Bound states of a network with five attractive vertices and one lead

The wires are AB, AC, BH, CD, CF, EG of length 1; CE, GH of length 2. A half-infinite lead starts at B. A continuous ψ has the energy ∫ψ′² + Σαψ(vertex)², with α = −3 at E, G and H; α = −2 at A and F; α = 0 at C; α = 2 at B and D. Count the levels λ = −κ² below the continuum, and bound them.

Bounds on λ and κ are rounded outwards (lower ones down, upper ones up), and for the supersolution κ coth κℓ is rounded down and κ/sinh κℓ up. Percentages and factors come from the printed bounds, and are rounded up.

For given vertex values, named after the vertices, the least energy is approached with ψ linear on the wires and nearly constant on the leads:

4B² + 7C²/2 + 3D² − 3E²/2 − F² − 3G²/2 − 3H²/2 − 2AB − 2AC − 2BH − 2CD − CE − 2CF − 2EG − GH
= 3(D − C/3)² − (F + C)² + 4(B − A/4 − H/4)² − (1/4)(A + 4C + H)² + (49/6)(C − 3E/49 + 6H/49)² − (75/49)(E + 49G/75 − H/25)² − (127/150)(G + 81H/127)² − (162/127)H².

With five negative squares, there are exactly five negative levels.

Cutting every wire at its midpoint lowers all levels, and forcing ψ = 0 at a vertex's neighbours raises the lowest. Either way, each attractive vertex is left at the centre of a star, whose κ solves one equation.

vertex | cut star | pinned star
A | κ[2 tanh(κ/2)] = 2, κ ≤ 1.544 | unbound: Σ1/ℓ = 2 ≥ 2
E, G, H | κ[tanh(κ/2) + tanh(κ)] = 3, κ ≤ 1.803 | κ[coth(κ) + coth(2κ)] = 3, κ ≥ 1.4
F | κ[tanh(κ/2)] = 2, κ ≤ 2.4 | κ[coth(κ)] = 2, κ ≥ 1.91

So −5.76 ≤ λ₁ ≤ −3.64.

For given vertex values, the least energy plus κ²∫ψ² is a quadratic form. Its matrix Q has the diagonal α + κ×(leads) + Σκ coth κℓ and the off-diagonals −κ/sinh κℓ. At κ = 1.97, (κ coth κℓ, κ/sinh κℓ) is (2.048, 0.561) for ℓ = 1; (1.971, 0.077) for ℓ = 2. Rounded down and applied to (1, 1, 2, 1, 1, 24, 1, 1), Q gives

A: 2.096×1 − 0.561×(1 + 2) = 0.413
B: 8.066×1 − 0.561×(1 + 1) = 6.944
C: 8.115×2 − 0.561×(1 + 1 + 24) − 0.077×1 = 1.567
D: 4.048×1 − 0.561×2 = 2.926
E: 1.019×1 − 0.077×2 − 0.561×1 = 0.304
F: 0.048×24 − 0.561×2 = 0.03
G: 1.019×1 − 0.561×1 − 0.077×1 = 0.381
H: 1.019×1 − 0.561×1 − 0.077×1 = 0.381

Such a positive vector with no negative row (a supersolution) makes Q positive semidefinite, so λ₁ ≥ −3.8809. In general Q has one negative pivot for each level below −κ². Take the pivots from A to H.

At κ = 1.962 they are 2.08, 7.89, 7.93, 4.00, 1.00, 0.00075, 0.676, 0.954, and at 1.961 the negative one is F's −0.00019, so −3.8495 ≤ λ₁ ≤ −3.8455.
At κ = 1.762 they are 1.74, 7.28, 7.14, 3.81, 0.633, −0.186, 0.020, 0.040, and at 1.761 the negative ones are F's −0.19 and H's −0.11, so −3.1047 ≤ λ₂ ≤ −3.1011.
At κ = 1.451 they are 1.24, 6.27, 5.87, 3.53, 0.075, −0.476, −6.75, 0.00080, and at 1.45 the negative ones are F's −0.48, G's −6.9 and H's −0.0011, so −2.1055 ≤ λ₃ ≤ −2.1025.
At κ = 0.819 they are 0.428, 3.37, 1.61, 2.71, −0.983, −1.33, −0.055, 0.031, and at 0.818 the negative ones are E's −0.99, F's −1.3, G's −0.058 and H's −0.030, so −0.6708 ≤ λ₄ ≤ −0.6691.
At κ = 0.648 they are 0.272, 1.72, −4.97, 3.31, −1.08, −0.694, −0.302, 0.0073, and at 0.647 the negative ones are C's −5.1, E's −1.1, F's −0.70, G's −0.30 and H's −0.010, so −0.4200 ≤ λ₅ ≤ −0.4186.

Against those upper bounds, κ² of the deepest cut stars overstates the binding energies by at most 50%, 4.9%, 55%, a factor of 4.9 and a factor of 5.7, and the supersolution, with κ set just above the numerical ground state's, overstates the first by at most 0.93%.

With R the inverse of the zero-energy form's matrix, changing one α by −1/Rᵥᵥ makes that form singular, and a level passes through zero.

vertex | α | Rᵥᵥ | the count becomes
A | −2 | −391/162 | 4 for α ≥ −620/391 ≈ −1.59
B | 2 | 1/9 | 6 for α < −7
C | 0 | 1/9 | 6 for α < −9
D | 2 | 28/81 | 6 for α < −25/28 ≈ −0.893
E | −3 | −107/81 | 4 for α ≥ −240/107 ≈ −2.24
F | −2 | −8/9 | 4 for α ≥ −7/8 ≈ −0.875
G | −3 | −3/2 | 4 for α ≥ −7/3
H | −3 | −127/162 | 4 for α ≥ −219/127 ≈ −1.72